Can one electron bind six equal nuclei as a chain of three pairs? Bounding the critical charge with a few certificates

An electron moves around these fixed nuclei, whose positions in bohr are R times these (x, y, z):
  1: charge 1 at (0, 0, −2.9)
  2: charge 1 at (0, 0, −1.9)
  3: charge 1 at (0, 0, −0.5)
  4: charge 1 at (0, 0, 0.5)
  5: charge 1 at (0, 0, 1.9)
  6: charge 1 at (0, 0, 2.9)
E(R) is the ground-state energy. In atomic units, without the constant repulsion between the nuclei, H = −∇²/2 + V, where V is the sum over the nuclei of −(charge)/(distance from the nucleus). Write Δ for ∇².

The nuclei repel with an energy C/R, where C, the sum of their inverse distances at R = 1, is just over 7.535. If every nucleus has charge Z ≤ 2 instead, and all distances are divided by Z, the total energy is Z²(E(R) + ZC/R). An atom and bare nuclei far apart have −Z²/2. So the shape is bound only if
  ZC < −R(E(R) + 1/2).
Variational calculations with many Gaussians find the right side largest near R = 2.8, where E ≈ −1.5889 makes it 3.049 (computed). So the condition can be met up to about Z = 0.405. The task is to prove, without a basis set, that the right side is at most K = 3.14 for every R up to 10.

A few values of R are enough. With lengths in units of R, R²H is the kinetic energy plus R times a fixed potential, so R²E(R) is a minimum of linear functions of R. It is therefore concave, and lies above its chords. It is 0 at R = 0. The claim is that it lies above the parabola −R²/2 − KR. If a proved bound E ≥ e puts it above by a margin
  m = R²(1/2 + e) + KR,
call √(2m) that point's radius. The chord between two points R₁ < R₂ stays above the parabola if R₂ − R₁ is at most the sum of their radii, since the tangent from each point touches the parabola one radius away. So it is enough to cover the range from 0 to 10 with intervals of these radii, the last of them centred at 10 or beyond.

The local energy of φ = exp(−S) is
  W = Hφ/φ = V + ΔS/2 − |∇S|²/2.
For any state ψ, integration by parts gives ⟨ψ|H − W|ψ⟩ = ∫|∇ψ − ψ∇φ/φ|²/2 ≥ 0, so E ≥ inf W (Barta's inequality). Here S must be finite inside the region. It may have cusps, but no kink across a surface, which would add a delta function to W. “Proved” means that W ≥ the bound was verified for all configurations by interval arithmetic on boxes, with 1/r as a coordinate far away, and with each pole bounded through its coefficient. Proved bounds on E, and their radii, are rounded down.

Terms that are alike share a coefficient, and are written as sums:
  Σ is over all the nuclei
  Σ_A is over nuclei 1 and 6
  Σ_B is over nuclei 2 and 5
  Σ_C is over nuclei 3 and 4
  Σ_K is over the pairs (1, 2) and (6, 5), 1.0R apart
  Σ_L is over the pair (3, 4), 1.0R apart
Inside a sum, a is the electron's distance from the first nucleus and b from the second. So |∇a| = 1 and Δa = 2/a, and c = ∇a·∇b is the cosine of the angle between the directions to the two nuclei. Also r² = x² + y² + z².

Each new term in S comes from a scan of simple ones, with constants sized from the charges and the variational calculation at that R. Every candidate in turn is added, with all the coefficients roughly optimized, and one is picked by how much of the gap to the computed E it closes, with a penalty for its length. The other candidates shown are sampled afterwards, favouring those that gain, but leaving out any that beat it or nearly tie.

Round 1. Try R = 0.8. There E ≈ −3.86 (computed), which would allow a radius of 0.85. With only the terms Σ_A(a), Σ_B(a) and Σ_C(a), S loses too much of the margin. Try about 70 candidates for another term, including these:
  term | best bound | radius
  ln(Σ_A(exp(−a)) + Σ_B(exp(−a)) + 2 Σ_C(exp(−a))) | −3.94 | 0.79
  ln(Σ(1/(5 + a)²)) | −4.11 | 0.63
  ln(Σ(1/(5 + a))) | −4.17 | 0.57
Keep ln(Σ_A(exp(−a)) + Σ_B(exp(−a)) + 2 Σ_C(exp(−a))).
With S = 0.09 Σ_A(a) + 0.2 Σ_B(a) − 0.06 Σ_C(a) − 2 ln(Σ_A(exp(−a)) + Σ_B(exp(−a)) + 2 Σ_C(exp(−a))), E ≥ −3.96 is proved.
So m = 0.8²(1/2 − 3.96) + 3.14×0.8 ≈ 0.298, and the radius is at least 0.77, which reaches from 0.03 to 1.57. That leaves a hole between 0 and 0.03.

Round 2. Try R = 0.02, inside the hole. There E ≈ −17.14 (computed), which would allow a radius of 0.34.
With S = −0.3 Σ_A(a) − 0.3 Σ_B(a) − 1.5 Σ_C(a) − 10 ln(Σ_A(exp(−a)) + Σ_B(exp(−a)) + 2 Σ_C(exp(−a))), E ≥ −18 is proved.
So m = 0.02²(1/2 − 18) + 3.14×0.02 ≈ 0.0558, and the radius is at least 0.33, which reaches from 0 to 0.35. The intervals now reach R = 1.57.

Round 3. Step beyond the intervals by about the last radius, and try R = 1.9. There E ≈ −2.089 (computed), which would allow a radius of 0.68. The terms so far give at best −2.162 (computed), which loses too much of the margin. Try about 160 candidates for another term, including these:
  term | best bound | radius
  Σ_C(√(1 + a²)) | −2.148 | 0.18
  Σ_K(ln(a² + b²)) | −2.154 | none
  Σ_L(ln(5 + (a − b)²)) | −2.115 | 0.52
Keep Σ_L(ln(5 + (a − b)²)).
With S = 0.15 Σ_A(a) + 0.1 Σ_B(a) + 0.02 Σ_C(a) − 1.25 ln(Σ_A(exp(−a)) + Σ_B(exp(−a)) + 2 Σ_C(exp(−a))) + 0.14 Σ_L(ln(5 + (a − b)²)), E ≥ −2.118 is proved.
So m = 1.9²(1/2 − 2.118) + 3.14×1.9 ≈ 0.125, and the radius is at least 0.5, which reaches from 1.4 to 2.4. The intervals now reach R = 2.4.

Round 4. Step beyond the intervals by about the last radius, and try R = 2.8. There E ≈ −1.589 (computed), which would allow a radius of 0.71.
With S = 0.12 Σ_A(a) + 0.078 Σ_B(a) − 0.003 Σ_C(a) − 1.17 ln(Σ_A(exp(−a)) + Σ_B(exp(−a)) + 2 Σ_C(exp(−a))) + 0.2 Σ_L(ln(5 + (a − b)²)), E ≥ −1.606 is proved.
So m = 2.8²(1/2 − 1.606) + 3.14×2.8 ≈ 0.121, and the radius is at least 0.49, which reaches from 2.31 to 3.29. The intervals now reach R = 3.29.

Round 5. Step beyond the intervals by about the last radius, and try R = 3.7. There E ≈ −1.315 (computed), which would allow a radius of 0.96. The terms so far give at best −1.3438 (computed), which loses too much of the margin. Try about 180 candidates for another term, including these:
  term | best bound | radius
  ln(Σ_A(exp(−0.8a)) + 0.5 Σ_B(exp(−0.8a)) + Σ_C(exp(−0.8a))) | −1.3251 | 0.80
  Σ_K((a − b)³) | −1.3388 | 0.52
  Σ_A(ln(5 + a)) | −1.3306 | 0.70
Keep ln(Σ_A(exp(−0.8a)) + 0.5 Σ_B(exp(−0.8a)) + Σ_C(exp(−0.8a))).
With S = 0.12 Σ_A(a) + 0.02 Σ_B(a) + 0.015 Σ_C(a) − 0.524 ln(Σ_A(exp(−a)) + Σ_B(exp(−a)) + 2 Σ_C(exp(−a))) + 0.13 Σ_L(ln(5 + (a − b)²)) − 0.7 ln(Σ_A(exp(−0.8a)) + 0.5 Σ_B(exp(−0.8a)) + Σ_C(exp(−0.8a))), E ≥ −1.326 is proved.
So m = 3.7²(1/2 − 1.326) + 3.14×3.7 ≈ 0.310, and the radius is at least 0.78, which reaches from 2.92 to 4.48. The intervals now reach R = 4.48.

Round 6. Step beyond the intervals by about the last radius, and try R = 5.2. There E ≈ −1.064 (computed), which would allow a radius of 1.5.
With S = 0.02 Σ_A(a) + 0.04 Σ_B(a) − 0.015 Σ_C(a) − 0.28 ln(Σ_A(exp(−a)) + Σ_B(exp(−a)) + 2 Σ_C(exp(−a))) + 0.15 Σ_L(ln(5 + (a − b)²)) − ln(Σ_A(exp(−0.8a)) + 0.5 Σ_B(exp(−0.8a)) + Σ_C(exp(−0.8a))), E ≥ −1.072 is proved.
So m = 5.2²(1/2 − 1.072) + 3.14×5.2 ≈ 0.861, and the radius is at least 1.31, which reaches from 3.89 to 6.51. The intervals now reach R = 6.51.

Round 7. Step beyond the intervals by about the last radius, and try R = 7.7. There E ≈ −0.872 (computed), which would allow a radius of 2.1.
With S = 0.02 Σ_A(a) + 0.02 Σ_B(a) − 0.008 Σ_C(a) + 0.167 ln(Σ_A(exp(−a)) + Σ_B(exp(−a)) + 2 Σ_C(exp(−a))) + 0.09 Σ_L(ln(5 + (a − b)²)) − 1.5 ln(Σ_A(exp(−0.8a)) + 0.5 Σ_B(exp(−0.8a)) + Σ_C(exp(−0.8a))), E ≥ −0.876 is proved.
So m = 7.7²(1/2 − 0.876) + 3.14×7.7 ≈ 1.885, and the radius is at least 1.94, which reaches from 5.76 to 9.64. The intervals now reach R = 9.64.

Round 8. The end of the range needs a certificate of its own, so try R = 10. There E ≈ −0.785 (computed), which would allow a radius of 2.4.
With S = 0.03 Σ_A(a) + 0.01 Σ_B(a) − 0.005 Σ_C(a) + 0.58 ln(Σ_A(exp(−a)) + Σ_B(exp(−a)) + 2 Σ_C(exp(−a))) + 0.07 Σ_L(ln(5 + (a − b)²)) − 2 ln(Σ_A(exp(−0.8a)) + 0.5 Σ_B(exp(−0.8a)) + Σ_C(exp(−0.8a))), E ≥ −0.788 is proved.
So m = 10²(1/2 − 0.788) + 3.14×10 ≈ 2.60, and the radius is at least 2.28, which reaches from 7.72 to 12.28. The intervals now reach R = 12.28.

These 8 certificates prove E(R) ≥ −1/2 − 3.14/R for all R ≤ 10. So at none of those sizes can one electron bind this shape if 0.417 ≤ Z ≤ 2, where the lower end is just over K/C. In particular, H₆⁵⁺ is not bound in this shape at any of these sizes.